Ground-state bootstrap of a triangle of quartic oscillators with a tail

On the whole of ℝ⁴, with ħ = 1, H = ½(p_x² + p_y² + p_z² + p_w²) + V and
  V = (x² + y² + z² + w²) + (x⁴ + y⁴ + z⁴ + w⁴) + [(x² − y²)² + (y² − z²)² + (z² − w²)²] − xz.
Bound the ground energy E₀ on both sides.

Bounds, including derived ones, are rounded outwards (lower ones down, upper ones up). Widths, growth factors and percentages come from the printed numbers, and keep two significant digits.

Expanded, V = 2x⁴ − 2x²y² + 3y⁴ − 2y²z² + 3z⁴ − 2z²w² + 2w⁴ + x² − xz + y² + z² + w². The ground state is invariant under w → −w, y → −y and (x, z) → (−x, −z). The partial derivatives of V are
  V_x = 8x³ − 4xy² + 2x − z
  V_y = −4x²y + 12y³ − 4yz² + 2y
  V_z = −4y²z + 12z³ − 4zw² − x + 2z
  V_w = −4z²w + 8w³ + 2w
Stationarity, ⟨[H, O]⟩ = 0, gives
  O = xp_x: ⟨p_x²⟩ = 8⟨x⁴⟩ − 4⟨x²y²⟩ + 2⟨x²⟩ − ⟨xz⟩
  O = yp_y: ⟨p_y²⟩ = −4⟨x²y²⟩ + 12⟨y⁴⟩ − 4⟨y²z²⟩ + 2⟨y²⟩
  O = zp_z: ⟨p_z²⟩ = −4⟨y²z²⟩ + 12⟨z⁴⟩ − 4⟨z²w²⟩ − ⟨xz⟩ + 2⟨z²⟩
  O = wp_w: ⟨p_w²⟩ = −4⟨z²w²⟩ + 8⟨w⁴⟩ + 2⟨w²⟩
  O = xp_z − zp_x: −8⟨x³z⟩ + 12⟨xz³⟩ − 4⟨xzw²⟩ − ⟨x²⟩ + ⟨z²⟩ = 0
So E₀ = ⟨ε⟩, with ε = 6x⁴ − 6x²y² + 9y⁴ − 6y²z² + 9z⁴ − 6z²w² + 6w⁴ + 2x² − 2xz + 2y² + 2z² + 2w².

Every state has ⟨O†O⟩ ≥ 0, and the ground state also has ⟨O†[H, O]⟩ ≥ 0, as O cannot lower its energy. For O = ∂_x + W, with a polynomial W, these are ⟨P⟩ ≥ 0 and ⟨N⟩ ≥ 0, where
  P = xV_x + W² − W_x, N = ½V_xx − 2WV_x + 0.5|∇W|², and likewise in the other variables.

From below:
  O = ∂_x + 1.8x − 0.3z: P₁ = 8x⁴ − 4x²y² + 5.24x² − 2.08xz + 0.09z² − 1.8
  O = ∂_y + 1.8y: P₂ = −4x²y² + 12y⁴ − 4y²z² + 5.24y² − 1.8
  O = ∂_z − 0.3x + 1.8z: P₃ = −4y²z² + 12z⁴ − 4z²w² + 0.09x² − 2.08xz + 5.24z² − 1.8
  O = ∂_w + 1.8w: P₄ = −4z²w² + 8w⁴ + 5.24w² − 1.8
  ε − 0.5P₁ − 0.5P₂ − 0.5P₃ − 0.5P₄ = 2x⁴ − 2x²y² + 3y⁴ − 2y²z² + 3z⁴ − 2z²w² + 2w⁴ − 0.665x² + 0.08xz − 0.62y² − 0.665z² − 0.62w² + 3.6
This equals 3.13 + vᵀGv, where the positive pivots of G's Gaussian elimination show that it is a sum of squares:
  v = (w², z², y², xz, x², 1), G = [2, −1, 0, 0, 0, −0.31; −1, 3, −1, 0, −0.1, −0.3325; 0, −1, 3, 0, −1, −0.31; 0, 0, 0, 0.2, 0, 0.04; 0, −0.1, −1, 0, 2, −0.3325; −0.31, −0.3325, −0.31, 0.04, −0.3325, 0.47], pivots ≈ 2.0, 2.5, 2.6, 0.20, 1.6, 0.027
Hence E₀ ≥ 3.13.

From above:
  O = ∂_x + 3.4x + 0.1z: N₅ = −54.4x⁴ − 1.6x³z + 27.2x²y² + 0.8xy²z − 1.6x² + 6.4xz − 2y² + 0.2z² + 6.785
  O = ∂_y + 4y: N₆ = 32x²y² − 96y⁴ + 32y²z² − 2x² + 2y² − 2z² + 9
  O = ∂_z + 0.1x + 4.1z: N₇ = 0.8xy²z − 2.4xz³ + 0.8xzw² + 32.8y²z² − 98.4z⁴ + 32.8z²w² + 0.2x² + 7.8xz − 2y² + 1.6z² − 2w² + 9.41
  O = ∂_w + 3.3w: N₈ = 26.4z²w² − 52.8w⁴ − 2z² − 1.2w² + 6.445
  −ε − 0.17N₅ − 0.15N₆ − 0.14N₇ − 0.18N₈ = 3.248x⁴ + 0.272x³z − 3.424x²y² − 0.248xy²z + 0.336xz³ − 0.112xzw² + 5.4y⁴ − 3.392y²z² + 4.776z⁴ − 3.344z²w² + 3.504w⁴ − 1.456x² − 0.18xz − 1.68y² − 1.598z² − 1.504w² − 4.98095
This equals −6.5 + vᵀGv:
  v = (w², z², y², xz, x², 1), G = [3.504, −1.672, 0, −0.056, 0, −0.752; −1.672, 4.776, −1.696, 0.168, −0.05, −0.799; 0, −1.696, 5.4, −0.124, −1.712, −0.84; −0.056, 0.168, −0.124, 0.1, 0.136, −0.09; 0, −0.05, −1.712, 0.136, 3.248, −0.728; −0.752, −0.799, −0.84, −0.09, −0.728, 1.51905], pivots ≈ 3.5, 4.0, 4.7, 0.093, 2.5, 0.046
Hence E₀ ≤ 6.5.

Give weight 1 to x, y, z and w and weight 2 to each momentum. Both conditions, for all O up to a total weight, and stationarity, for products of two such O, form a semidefinite program in the moments. Its least and greatest ⟨H⟩ bound E₀, and its duals are checked exactly. The width between the bounds is relative to the zero-point energy, E₀ − min V ≈ 4.18.

constraints | free moments | lower | upper | width | seconds
⟨V⟩ with position moments only | 19 | −0.0001 | none | — | 0.06
weight 2, without ⟨O†[H, O]⟩ ≥ 0 | 18 | 3.19 | none | — | 0.09
weight 2 (19 operators) | 18 | 3.19 | 6.42 | 0.77 | 0.09
weight 3 (55 operators) | 56 | 4.1676 | 4.29 | 0.029 | 0.4
weight 4 (140 operators) | 138 | 4.17725 | 4.1793 | 4.9×10⁻⁴ | 5
weight 5 (316 operators) | 322 | 4.1773615 | 4.1773683 | 1.6×10⁻⁶ | 79

Trial states give E₀ ≤ 4.192 (Hartree product) and E₀ ≤ 4.1773637 (15 oscillator states a variable). The bootstrap's upper bound passes the first at weight 4.

With constraints left out at weight 3, each bound's distance from the opposite end of the best interval, [4.1773615, 4.1773637], grows by the factor in brackets:

restriction | lower | upper
momenta appear in no product | 4.153 (×2.5) | 6.33 (×19)
no O above weight 2 mixes three variables | 4.1676 (×1.0) | 4.29 (×1.0)
⟨O†O⟩ only to weight 2 | 3.19 (×100) | 6.41 (×20)
no O of weight 3 acts on x | 3.94 (×24) | 4.63 (×4.0)
no O of weight 3 acts on y | 3.87 (×31) | 4.72 (×4.8)

The same constraints bound other means. The further columns are uncertified.

mean of | certified at weight 3 | a loose optimum at weight 2, without ⟨O†[H, O]⟩ ≥ 0 | Hartree product state
x² | [0.204, 0.217] | 0.2910 | 0.21
y² | [0.187, 0.203] | 0.28 | 0.19
z² | [0.188, 0.205] | 0.29 | 0.19
w² | [0.202, 0.214] | 0.28 | 0.21
x²y² | [0.040, 0.053] | 0.083 | 0.041
z²w² | [0.040, 0.053] | 0.082 | 0.041
y²w² | [0.038, 0.052] | 0.081 | 0.041
x⁴ | [0.1212, 0.1300] | 0.08468 | 0.12
p_x² | [1.206, 1.247] | 0.88 | 1.21

The loose optimum has ⟨x⁴⟩/⟨x²⟩² = 1.00, as if |x| took a single value, while the true ratio is in [2.57, 3.13]. The covariance of x² and y² is in [−0.005, 0.015], which leaves its sign open. A Gaussian with variances 0.2, 0.19, 0.19 and 0.2 gives E₀ ≤ 4.2514, above the best upper bound by 1.8% of the zero-point energy.